A donor near a hard surface in a strong magnetic field

A unit charge sits at the origin, and the electron is kept to −0.1 < z by a hard wall, with no image forces. In effective atomic units the nonrelativistic electron has H = ½(p + A)² − 10 − 1/r, with A = 10(−y, x, 0), so B = 20, and the lowest Landau level is at 0. In the 3D continuum, enclose E, the second level with L_z = −1.

Bounds, including those on constants and percentages, are rounded outwards (lower ones down, upper ones up), as are the least and greatest depths. Gaps and percentages come from the printed numbers.

The Landau level n costs 20n. Let Vₙ(z) be the attraction's element between levels 0 and n. A unit charge at the origin has V₀ = √10·[(1 − 2ζ²)g + 2ζ]/2, with ζ = √10·|z| and g = √π exp(ζ²) erfc ζ. That peaks at ½√(10π) ≤ 2.81, where (Vₙ/V₀)² = 1/8, 3/64 and 25/1024 for n = 1, 2, 3, and falls as 1/|z| − 0.1/|z|³. On n ≥ 1, a computed matrix norm gives 1/r ≤ 0.73n√B, so the attraction uses at most 0.73/√20 ≤ 0.17 of those levels' cost. Completing the square on them puts E between the second levels of the 1D wells V₀ and
  W = V₀ + Y/0.83,  Y = Σ Vₙχₙ over all n ≥ 1.
Freezing z gives χₙ = Vₙ/(20n), and Schur's test allows the smoothed χₙ = (20n + ½p_z²)⁻¹Vₙ, taken on the whole line. The table's Y is summed from unrounded Vₙ.
z | axial attraction | V₀ | V₁ | V₂ | frozen Y | smoothed Y
0 | ∞ | 2.80 | 0.991 | 0.61 | 0.066 | 0.048
0.1 | 10.0 | 2.62 | 0.826 | 0.46 | 0.042 | 0.035
0.2 | 5.00 | 2.31 | 0.593 | 0.28 | 0.020 | 0.020
0.4 | 2.50 | 1.75 | 0.288 | 0.093 | 0.0044 | 0.0052
0.8 | 1.25 | 1.10 | 0.0820 | 0.014 | 3.4e-4 | 4.4e-4
2 | 0.500 | 0.488 | 0.00795 | 3.2e-4 | 3.2e-6 | 3.4e-6
8 | 0.125 | 0.125 | 1.37e-4 | 3.9e-7 | 9.4e-10 | 9.4e-10

The nodes of u″ = −q²u, q² = 2(depth + ε), count the levels below ε. Take ε = −0.154 with the frozen W's greatest depth in each step, and ε = −0.09 with V₀'s least. Start from u(−0.1) = 0, and carry q and u′/u unrounded.
z | greatest | q | final u′/u | least | q | final u′/u
−0.1 to 0.3 | 2.89 | 2.34 | 1.72 | 2 | 1.95 | 1.97
0.3 to 0.5 | 2.03 | 1.94 | 0.685 | 1.53 | 1.70 | 0.972
0.5 to 0.7 | 1.55 | 1.67 | 0.0917 | 1.21 | 1.50 | 0.425
0.7 to 1 | 1.23 | 1.47 | −0.582 | 0.916 | 1.29 | −0.0856
1 to 1.3 | 0.92 | 1.24 | −1.30 | 0.726 | 1.13 | −0.496
1.3 to 1.9 | 0.729 | 1.07 | −23.6 | 0.511 | 0.918 | −1.58
1.9 to 3.4 | 0.514 | 0.849 | 0.294 (after a node) | 0.29 | 0.632 | 0.989 (after a node)
3.4 to 4 | 0.292 | 0.525 | 0.104 | 0.247 | 0.560 | 0.491
4 to 4.7 | 0.249 | 0.436 | −0.0309 | 0.211 | 0.492 | 0.231
4.7 to 5.4 | 0.212 | 0.341 | −0.116 | 0.184 | 0.434 | 0.0819
5.4 to 6.1 | 0.185 | 0.249 | −0.174 | 0.163 | 0.382 | −0.0215
6.1 to 7 | 0.164 | 0.141 | −0.229 | 0.142 | 0.322 | −0.120
7 to 8 | 0.143 | 0.148i | −0.267 | 0.124 | 0.261 | −0.216
8 to 10 | 0.125 | 0.241i | −0.317 | 0.0997 | 0.139 | −0.461
Beyond 10 the depths 0.101 and 0 add a node if u′/u < −0.326 and −0.424. With 1 and 2 nodes, −0.154 ≤ E ≤ −0.09.

With fine steps, and χ₁ to χ_N smoothed and used in the trial f(z)(|0⟩ + Σχₙ|n⟩):
N | lower | upper | gap/binding | seconds
0 | −0.11783 | −0.11764 | 0.16% | 0.2
1 | −0.117823 | −0.117724 | 0.084% | 0.2
3 | −0.117823 | −0.117734 | 0.076% | 0.2
10 | −0.117823 | −0.117735 | 0.075% | 0.2
Relative gaps use the electron's binding energy at the best upper bound, 0.117735. The adiabatic approximation, which keeps V₀ alone, has its level between −0.117662 and −0.117644. So the fine steps account for a gap of at most 0.016%, and that approximation misses between 0.062% and 0.16% of the binding.

The adiabatic state has ⟨V₀⟩ ≈ 0.223, ⟨z⟩ ≈ 6.3 and √⟨z²⟩ ≈ 6.85 (uncertified), and rms distance from the axis √(4/20) ≈ 0.447.

Varying the wall's z:
wall's z | lower | upper
1 | −0.0689414 | −0.0689320
0 | −0.108890 | −0.108832
−0.2 | −0.12859 | −0.12846
−0.5 | −0.16738 | −0.16714
−1 | −0.22049 | −0.22019
−2 | −0.28691 | −0.28658